Confining the equilibrium size of ¹A₁ in two electrons on five charges 1/2 (centred tetrahedron)

Two electrons move in the continuum around fixed point charges: X(2), X(3), X(4) and X(5) form a regular tetrahedron, at a distance R from X(1) at its centre. In atomic units Ĥ = h₁ + h₂ + 1/r₁₂ + C/R, with h = −∇²/2 − (1/2)/r_X(1) − (1/2)/r_X(2) − (1/2)/r_X(3) − (1/2)/r_X(4) − (1/2)/r_X(5). Here C/R is the centres' exact repulsion, so C is 4·(1/4)/1 + 6·(1/4)/1.633 ≈ 1.919. The point group is Td, with X(1) at (0, 0, 0)R and X(2) at (0.58, 0.58, 0.58)R and the others placed by symmetry. E(R) is the lowest level in ¹A₁ (totally symmetric). Where is its minimum, with the shape held fixed?

Bounds are rounded outwards (lower ones down, upper ones up), C is rounded down in the bound for small R, and each chord's constant term comes from its rounded slope. Gaps and percentages come from the printed numbers, and the gaps are rounded up.

At each size, h is replaced by certified lower bounds on its levels, and 1/r₁₂ by the smaller (Q r₁₂ Q)⁻¹ on a set Q of orbital pairs. That is Bazley's lower bound on E, and it also gives a ρ below the next level. A normalized ψ of K correlated Gaussians gives the upper bound λ, with residual r = (Ĥ − λ)ψ. For a shift c that makes Ĥ + c positive, (Ĥ − E)(Ĥ − ρ)/(Ĥ + c) ≥ 0. This weighted form of Temple's inequality puts E within the gap μ(ρ + c)/(ρ − λ) of λ, for a certified μ ≥ ⟨r|(Ĥ + c)⁻¹|r⟩, rounded up far enough to cover the rounding of λ. An uncertified scan with a small basis locates the well and guides the choice of sizes. At R = 1.7, where ρ = −0.223 and c = 1.942:

K | λ | weighted gap
8 | −0.6187 | 0.00257·1.719/0.3957 ≤ 0.0112
16 | −0.61958 | 0.000346·1.719/0.39658 ≤ 0.00150
32 | −0.619697 | 3.18×10⁻⁵·1.719/0.396697 ≤ 0.000138
64 | −0.6197079 | 2.81×10⁻⁶·1.719/0.3967079 ≤ 0.0000122

The well's lowest upper bound is U = −0.6197079, at R = 1.7. Other sizes, each with its own c, can do with fewer Gaussians where they lie well above that:

R | Bazley | ρ | K | λ | weighted gap | best lower bound L | seconds
0.8 | −0.3252 | 0.417 | 8 | −0.2968 | 0.00299·3.319/0.7138 ≤ 0.0140 | −0.3108 | 6.7
1.45 | −0.6256 | −0.148 | 16 | −0.60981 | 0.000277·1.939/0.46181 ≤ 0.00117 | −0.61098 | 8.7
1.65 | −0.6314 | −0.211 | 64 | −0.6193685 | 2.71×10⁻⁶·1.757/0.4083685 ≤ 0.0000117 | −0.6193802 | 59
1.689 | −0.6314 | −0.220 | 64 | −0.6196872 | 3.03×10⁻⁶·1.735/0.3996872 ≤ 0.0000132 | −0.6197004 | 59
1.7 | −0.6313 | −0.223 | 64 | −0.6197079 | 2.81×10⁻⁶·1.719/0.3967079 ≤ 0.0000122 | −0.6197201 | 57
1.716 | −0.6313 | −0.226 | 64 | −0.6196868 | 3.17×10⁻⁶·1.706/0.3936868 ≤ 0.0000138 | −0.6197006 | 53
1.76 | −0.6303 | −0.235 | 64 | −0.6193384 | 2.83×10⁻⁶·1.685/0.3843384 ≤ 0.0000125 | −0.6193509 | 68
2 | −0.6211 | −0.320 | 32 | −0.611753 | 3.83×10⁻⁵·1.491/0.291753 ≤ 0.000196 | −0.611949 | 18
3.6 | −0.5082 | −0.354 | 8 | −0.5038 | 0.00236·1.044/0.1498 ≤ 0.0165 | −0.5082 | 7.6
7.5 | −0.3511 | −0.316 | 8 | −0.3484 | 0.00344·0.809/0.0324 ≤ 0.0859 | −0.3511 | 8.7
16 | −0.2826 | −0.274 | 8 | −0.2809 | 0.00155·1.097/0.0069 ≤ 0.2465 | −0.2826 | 6.3

Scaling lengths by R turns R²Ĥ into a kinetic energy plus R times a fixed potential, so R²E is concave and lies above its chords. Between sizes a and b, R²(E − U) is therefore at least its own chord less |U|(R − a)(b − R). Give each size with L > U the reach w = R√((L − U)/|U|), rounded down. By Cauchy–Schwarz, E stays above U between two sizes whose reaches add up to more than the step between them:

R | L − U | w | w + next w, against the step
0.8 | 0.3089079 | 0.564 | 0.736 > 0.65
1.45 | 0.0087279 | 0.172 | 0.2099 > 0.2
1.65 | 0.0003277 | 0.0379 | 0.04377 > 0.039
1.689 | 0.0000075 | 0.00587 | —
1.7 | −0.0000122 | no reach | —
1.716 | 0.0000073 | 0.00588 | 0.04808 > 0.044
1.76 | 0.0003570 | 0.0422 | 0.2652 > 0.24
2 | 0.0077589 | 0.223 | 1.743 > 1.6
3.6 | 0.1115079 | 1.52 | 6.45 > 3.9
7.5 | 0.2686079 | 4.93 | 16.73 > 8.5
16 | 0.3371079 | 11.8 | —

For small R, uniting the centres and dropping the electrons' repulsion (1s², charge 5/2) gives E ≥ −6.25 + 1.9185/R, which is at least 0.14 up to R = 0.3. Its reach there is 0.332, and 0.896 > 0.5 joins it to R = 0.8. For large R, the lowest level of h is above −0.2501 at R = 16 and never falls on stretching (Lieb and Simon), so from there on E ≥ −0.5002 > U. Over all R, then, E is lowest between R = 1.689 and 1.716 (±0.79%). The chords there, rounded down to R²E ≥ 1.7880875 − 2.1053404R and 1.8017465 − 2.1133751R, keep E above −0.619721 and −0.619726, so that minimum is in [−0.619726, −0.6197079]. The minimum is between 0.3697079 and 0.369726 below separated centres with one 1s electron on a charge 1/2 and one 1s electron on another charge 1/2 (−1/8 − 1/8 = −0.25), a depth known to ±0.0024%. Other ways of breaking up, or of changing shape, may lie lower. Bazley's bounds alone first exceed U at R = 0.8 and 3.6, going outwards.